A one-dimensional cluster A₃BC with contact forces

The real line holds three bosons A of mass 4, one particle B of mass 5 and one particle C of mass 4. H = Σpᵢ²/2mᵢ + Σgᵢⱼδ(xᵢ − xⱼ) over ten pairs (ħ = 1), where g(AA) = −1, g(AB) = −1, g(AC) = −2 and g(BC) = 0. Is A₃BC stable, and where is the bottom E of its spectrum?

Decimal bounds, including those on the margin of stability, are rounded outwards (lower ones down, upper ones up). Percentages come from the printed bounds.

A pair of reduced mass μ has the cusp exp(−κ|x|), with κ = −μg: κ(AA) = 1 × 2 = 2, κ(AB) = 1 × 20/9 = 20/9, κ(AC) = 2 × 2 = 4 and κ(BC) = 0 × 20/9 = 0. So A₂ is bound at −½ × 2 × 1 = −1, AB is bound at −½ × 20/9 × 1 = −10/9 and AC is bound at −½ × 4 × 2 = −4.

Hall–Post: the internal kinetic energy is the sum of the pairs' relative ones with weights (mᵢ + mⱼ)/21, and each weight divides that pair's energy. That gives E ≥ −3 × 1/(8/21) − 3 × (10/9)/(3/7) − 3 × 4/(8/21) = −3395/72 ≥ −47.1528.

Barta: E is at least the least Hψ/ψ of any positive ψ. The product ψ of the ten cusps cancels every δ, and decays in each gap at the rate a = Σκ of the pairs spanning it. With vᵢ = −∂ᵢ ln ψ/mᵢ, the ten orderings up to reflection have
ordering | a | v | Hψ/ψ = −Σ½mv² | probability, rounded to sum to 1
AAABC | 92/9, 148/9, 56/3, 12 | −23/9, −14/9, −5/9, 4/3, 3 | −1106/27 | 0.0509
AAACB | 92/9, 148/9, 56/3, 20/3 | −23/9, −14/9, −5/9, 3, 4/3 | −1106/27 | 0.0915
AABAC | 92/9, 148/9, 128/9, 12 | −23/9, −14/9, 4/9, 5/9, 3 | −2998/81 | 0.0667
AABCA | 92/9, 148/9, 128/9, 92/9 | −23/9, −14/9, 4/9, 1, 23/9 | −2710/81 | 0.0784
AACAB | 92/9, 148/9, 112/9, 20/3 | −23/9, −14/9, 1, 13/9, 4/3 | −770/27 | 0.1373
AACBA | 92/9, 148/9, 112/9, 92/9 | −23/9, −14/9, 1, 4/9, 23/9 | −2710/81 | 0.0895
ABAAC | 92/9, 112/9, 128/9, 12 | −23/9, −4/9, −4/9, 5/9, 3 | −2638/81 | 0.0882
ABACA | 92/9, 112/9, 128/9, 92/9 | −23/9, −4/9, −4/9, 1, 23/9 | −2350/81 | 0.1035
ACAAB | 92/9, 128/9, 112/9, 20/3 | −23/9, −1, 4/9, 13/9, 4/3 | −650/27 | 0.1588
BAAAC | 20/3, 112/9, 128/9, 12 | −4/3, −13/9, −4/9, 5/9, 3 | −746/27 | 0.1352
The least value, in AAABC and AAACB, proves E ≥ −1106/27 ≥ −40.9630. The probabilities go as 1/Πa, and averaging with their unrounded values gives E ≤ −31.2688.

The v need not be a gradient. Squaring ∂ᵢ + mᵢvᵢ proves E ≥ −max Σ½mv² whenever the separation speeds of two neighbours, before and after their exchange, add up to at least −2g: 2 for AA, 2 for AB, 4 for AC and 0 for BC. The optimum rounds to this, with v reversed and negated in mirror images.
ordering | v | Σ½mv²
AAABC | −2.36, −1.36, −0.36, 1.28, 2.5 | 31.6936
AAACB | −2.36, −1.36, −0.36, 2.5, 1.28 | 31.6936
AABAC | −2.38, −1.38, 0.26, 0.62, 2.8 | 31.7554
AABCA | −2.45, −1.45, 0.37, 0.82, 2.64 | 31.83625
AACAB | −2.62, −1.62, 0.52, 1.66, 1.64 | 31.7536
AACBA | −2.5, −1.5, 0.92, 0.47, 2.49 | 31.64525
ABAAC | −2.4, −0.71, −0.35, 0.65, 2.99 | 31.75045
ABACA | −2.51, −0.67, −0.49, 1.09, 2.75 | 31.70385
ACAAB | −2.82, −1.34, 0.52, 1.52, 1.68 | 31.7136
BAAAC | −1.67, −1.36, −0.36, 0.64, 3.16 | 31.72105
In ACAAB, for instance, AC has 1.48 + 2.52 = 4 with CAAAB, CA has 1.86 + 2.14 = 4 with AACAB, AA has 2 × 1 = 2 and AB has 0.16 + 1.84 = 2 with ACABA. Hence E ≥ −31.83625.

For an upper bound, let the rate in a gap depend freely on the two groups that it separates: a = 10.2 for A–A₂BC, 7.6 for B–A₃C, 11.9 for C–A₃B, 16.2 for A₂–ABC, 13.3 for AB–A₂C, 14.8 for AC–A₂B and 17.7 for BC–A₃.
ordering | probability, rounded to sum to 1 | v | Σ½mv² | contacts Σga
AAABC | 0.0618 | −2.55, −1.5, −0.375, 1.16, 2.975 | 38.85 | −10.2 − 16.2 − 17.7 = −44.1
AAACB | 0.0967 | −2.55, −1.5, −0.375, 2.525, 1.52 | 36.31 | −10.2 − 16.2 − 35.4 = −61.8
AABAC | 0.0739 | −2.55, −1.5, 0.28, 0.725, 2.975 | 36.45 | −10.2 − 16.2 − 14.8 − 23.8 = −65
AABCA | 0.0862 | −2.55, −1.5, 0.28, 1.15, 2.55 | 33.35 | −10.2 − 16.2 − 20.4 = −46.8
AACAB | 0.1288 | −2.55, −1.5, 0.725, 1.425, 1.52 | 28.39 | −10.2 − 32.4 − 26.6 − 7.6 = −76.8
AACBA | 0.0959 | −2.55, −1.5, 0.725, 0.62, 2.55 | 32.52 | −10.2 − 32.4 − 10.2 = −52.8
ABAAC | 0.0900 | −2.55, −0.62, −0.375, 0.725, 2.975 | 33.00 | −10.2 − 13.3 − 14.8 − 23.8 = −62.1
ABACA | 0.1050 | −2.55, −0.62, −0.375, 1.15, 2.55 | 29.90 | −10.2 − 13.3 − 29.6 − 20.4 = −73.5
ACAAB | 0.1409 | −2.55, −1.15, 0.375, 1.425, 1.52 | 25.77 | −20.4 − 29.6 − 13.3 − 7.6 = −70.9
BAAAC | 0.1208 | −1.52, −1.425, −0.375, 0.725, 2.975 | 28.87 | −7.6 − 13.3 − 14.8 − 23.8 = −59.5
The unrounded entries give E ≤ −31.4927, and sums of 3, 8 and 24 such functions, with identical particles told apart and then symmetrized, give −31.5308, −31.5796 and −31.5941 (3.6 s).

Against E ≤ −31.5941, relative gaps are 49% for Hall–Post, 30% for Barta and 0.42% for the unrounded v, whose bound is −31.7257 (30 ms). Uncertified, the optimum's multipliers (and the trial state) give probability 0.123 (0.134) to ACAAB, 0.120 (0.127) to AACAB and 0.109 (0.113) to BAAAC, the trial state's three likeliest orderings, while ⟨δ⟩ is 4.87 (4.90) for AA, 4.47 (4.47) for AB, 5.91 (5.86) for AC and 3.83 (3.96) for BC.

The same bound on the fragments gives thresholds of at least −23.4400 for B + A₃C, at least −15.7309 for A + A₂BC, at least −12.6024 for AB + A₂C, at least −10.5542 for C + A₃B, at least −8.2960 for AC + A₂B, at least −6.4064 for A₂ + ABC and −4 for BC + A₃. So A₃BC is stable, by at least 8.1541, or about 26% of |E|.